Lattice gas on the square-octagon lattice, with V₁, V₂, W₁ and W₂

The infinite square-octagon lattice consists of the integer points (x, y) with exactly one coordinate divisible by 3, with metric R² = x² + y². Each site has an occupation n = 0 or 1, and H = Σ V nᵢnⱼ + Σ W nᵢnⱼnₖ, counting each pair once, with couplings labelled by symmetry class. W₁ acts on every image of the triangle (1,0), (2,0), (0,1) (2 per site). W₂ acts on every image of the right triangle (−1,0), (1,0), (0,1) (1 per site).

class | R² | example | pairs per site
1 | 1 | (1,0) to (2,0) | 1/2
2 | 2 | (1,0) to (0,1) | 1

Bound the least energy per site E₀ at each density θ from 0 to 1, for (V₁, V₂, W₁, W₂) = (20, 7, 1, 4), (−12, 6, 1, 2), (20, −6, 3, 6), (12, 2, 1, −1) and (−3, 2, 1, −1).

With spatial averages θ = ⟨n⟩, P = ⟨nᵢnⱼ⟩ and T = ⟨nᵢnⱼnₖ⟩, the energy per site is E = (1/2)V₁P₁ + V₂P₂ + 2W₁T₁ + W₂T₂. An inequality that holds in every state of a small cluster can be averaged over all the cluster's symmetry images. That makes it a linear constraint on these moments in any configuration, periodic or not. Below, a, b, c, … are the values on a cluster's sites, in order, and brackets give the classes of their pairs. Coexisting domains of two structures attain the chord between their points (θ, E). Kanamori's method proves a chord to be E₀ by writing E minus the chord as a sum of nonnegative terms.

For (20, 7, 1, 4), E = 10P₁ + 7P₂ + 2T₁ + 4T₂. A search of periodic cells suggests these structures, with moments (θ, P₁, P₂, T₁, T₂):
I: the empty lattice; (0, 0, 0, 0, 0); E = 0
II: particles only where 3x + y ≡ 0, 1, 5 mod 6 (8-site cell); (1/2, 0, 0, 0, 0); E = 0
III: vacancies only where 2x + 3y ≡ 0, 4 mod 6 (8-site cell); (5/8, 1/4, 1/4, 0, 1/8); E = 19/4
IV: vacancies only where x ≡ 2 mod 3 (4-site cell); (3/4, 1/2, 1/2, 1/4, 1/4); E = 10
V: the full lattice; (1, 1, 1, 1, 1); E = 23

Chord I–II is exact, as E = 10P₁ + 7P₂ + 2T₁ + 4T₂ ≥ 0.
On the pair a (1,0), b (0,1) [in class 2], L₁ = ⟨(1−a)(1−b)⟩ = 1 − 2θ + P₂ ≥ 0.
On (1,0), (2,0) [in class 1], L₂ = ⟨(1−a)(1−b)⟩ = 1 − 2θ + P₁ ≥ 0.
On the square a (0,−1), b (−1,0), c (1,0), d (0,1), add these lines, whose means follow the arrows:
  −(a + b + c + d) → −4θ
  abc + abd + acd + bcd → 4T₂
Over 2⁴ states the least sum is −2, so L₃ = 1 − 2θ + 2T₂ ≥ 0.
Chord II–III is exact, as E − (38θ − 19) = 7L₁ + 10L₂ + 2L₃ + 2T₁ ≥ 0.
On a (0,−1), b (1,0), c (2,0), d (0,1) [bc in class 1; ab, bd in 2; abc, bcd in T₁; abd in T₂], L₄ = ⟨abcd + b(1−a)(1−c)(1−d)⟩ = θ − P₁ − 2P₂ + 2T₁ + T₂ ≥ 0.
Chord III–IV is exact, as E − (42θ − 43/2) = 9L₁ + 11L₂ + (3/2)L₃ + L₄ ≥ 0.
On (1,0), (2,0), (0,1) [ab in 1; ac in 2; abc in T₁], L₅ = ⟨a(1−b)(1−c)⟩ = θ − P₁ − P₂ + T₁ ≥ 0.
On (−1,0), (1,0), (0,1) [ac, bc in class 2; abc in T₂], L₆ = ⟨c(1−a)(1−b)⟩ = θ − 2P₂ + T₂ ≥ 0.
Chord IV–V is exact, as E − (52θ − 29) = 17L₁ + 12L₂ + 2L₅ + 4L₆ ≥ 0.

So at chemical potential μ the ground state has θ = 1/2 for 0 < μ < 38, θ = 5/8 for 38 < μ < 42 and θ = 3/4 for 42 < μ < 52. A linear program at fixed θ also bounds E₀, starting from the range that the one-site moment leaves each term alone (Fréchet's inequalities). The table gives its bound at the θ of II, III and IV as larger clusters are admitted, and the worst gap there, relative to the 5 by which II beats a random arrangement with the same θ, which has E = 5.

θ | 1/2 | 5/8 | 3/4 | gap
each term alone (Fréchet) | 0 | 17/4 | 10 | 10%
plus L on ≤ 3 sites | 0 | 17/4 | 10 | 10%
plus L on ≤ 4 sites | 0 | 19/4 | 10 | 0

For (−12, 6, 1, 2), E = −6P₁ + 6P₂ + 2T₁ + 2T₂. The candidates are:
I: θ = 0, E = 0
VI: particles only where x ≡ 0 mod 3 (4-site cell); (1/2, 1/2, 0, 0, 0); E = −3
VII: vacancies only where x + 3y ≡ 1, 2 mod 6 (8-site cell); (3/4, 3/4, 1/2, 1/2, 1/4); E = 0
V: θ = 1, E = 4

On (1,0), (2,0), (0,1) [ac in class 2; abc in T₁], L₇ = ⟨ac(1−b)⟩ = P₂ − T₁ ≥ 0.
Chord I–VI is exact, as E + 6θ = 6L₅ + 4L₇ + 8P₂ + 2T₂ ≥ 0.
Chord VI–VII is exact, as E − (12θ − 9) = 8L₁ + L₃ + 6L₅ + 4L₇ ≥ 0.
Chord VII–V is exact, as E − (16θ − 12) = 12L₁ + 6L₅ + 2L₆ + 4L₇ ≥ 0.
So θ = 1/2 for −6 < μ < 12 and θ = 3/4 for 12 < μ < 16.

For (20, −6, 3, 6), E = 10P₁ − 6P₂ + 6T₁ + 6T₂. The candidates are:
I: θ = 0, E = 0
VIII: particles only where x − y ≡ 1 mod 3 (4-site cell); (1/2, 0, 1/4, 0, 0); E = −3/2
IV: θ = 3/4, E = 5
V: θ = 1, E = 16

Chord I–VIII is exact, as E + 3θ = 3L₆ + 10P₁ + 6T₁ + 3T₂ ≥ 0.
Chord VIII–IV is exact, as E − (26θ − 29/2) = 13L₂ + (3/2)L₃ + 3L₄ ≥ 0.
Chord IV–V is exact, as E − (44θ − 28) = 12L₁ + 16L₂ + 6L₅ + 6L₆ ≥ 0.
So θ = 1/2 for −3 < μ < 26 and θ = 3/4 for 26 < μ < 44.

For (12, 2, 1, −1), E = 6P₁ + 2P₂ + 2T₁ − T₂. The candidates are:
I: θ = 0, E = 0
II: θ = 1/2, E = 0
IX: vacancies only at (0,−1), (3,−1), (0,1), (3,1), (−1,3), (1,3), with periods (6,0), (0,6) (16-site cell); (5/8, 1/4, 1/4, 0, 1/4); E = 7/4
X: vacancies only where 3x + y ≡ 1, 5 mod 6 (8-site cell); (3/4, 1/2, 1/2, 1/4, 1/2); E = 4
V: θ = 1, E = 9

On the sites of L₆, ⟨ac(1−b) + bc(1−a)⟩ = 2P₂ − 2T₂, so L₈ = P₂ − T₂ ≥ 0.
Chord I–II is exact, as E = L₈ + 6P₁ + P₂ + 2T₁ ≥ 0.
Chord II–IX is exact, as E − (14θ − 7) = L₁ + 6L₂ + L₈ + 2T₁ ≥ 0.
On a (1,0), b (2,0), c (0,1), d (3,1), e (0,2), f (1,3), add:
  −(b + e) → −2θ
  −(ab + ce) → −2P₁
  −ac → −P₂
  be − df → 0, in a further class 5, with R² = 8
  abc + abd + ace + cef → 4T₁
Over 2⁶ states the least sum is −2, so L₉ = 2 − 2θ − 2P₁ − P₂ + 4T₁ ≥ 0.
Chord IX–X is exact, as E − (18θ − 19/2) = (3/2)L₁ + 7L₂ + L₈ + (1/2)L₉ ≥ 0.
Chord X–V is exact, as E − (20θ − 11) = 3L₁ + 8L₂ + 2L₅ + L₈ ≥ 0.
So θ = 1/2 for 0 < μ < 14, θ = 5/8 for 14 < μ < 18 and θ = 3/4 for 18 < μ < 20. At θ = 1/2 the linear program's bound, with Fréchet's inequalities always kept, drops from 0 to −1/2 without L₈. No other single L matters there.

For (−3, 2, 1, −1), E = −(3/2)P₁ + 2P₂ + 2T₁ − T₂. The candidates are:
I: θ = 0, E = 0
VI: θ = 1/2, E = −3/4
X: θ = 3/4, E = 1/4
V: θ = 1, E = 3/2

Chord I–VI is exact, as E + (3/2)θ = (3/2)L₅ + L₈ + (5/2)P₂ + (1/2)T₁ ≥ 0.
Chord VI–X is exact, as E − (4θ − 11/4) = (9/4)L₁ + L₅ + L₈ + (1/4)L₉ ≥ 0.
Chord X–V is exact, as E − (5θ − 7/2) = 3L₁ + (1/2)L₂ + 2L₅ + L₈ ≥ 0.
So θ = 1/2 for −3/2 < μ < 4 and θ = 3/4 for 4 < μ < 5. At θ = 1/2 the linear program's bound drops from −3/4 to −5/4 without L₈. No other single L matters there.

The searches whose results were kept took 0.5 s.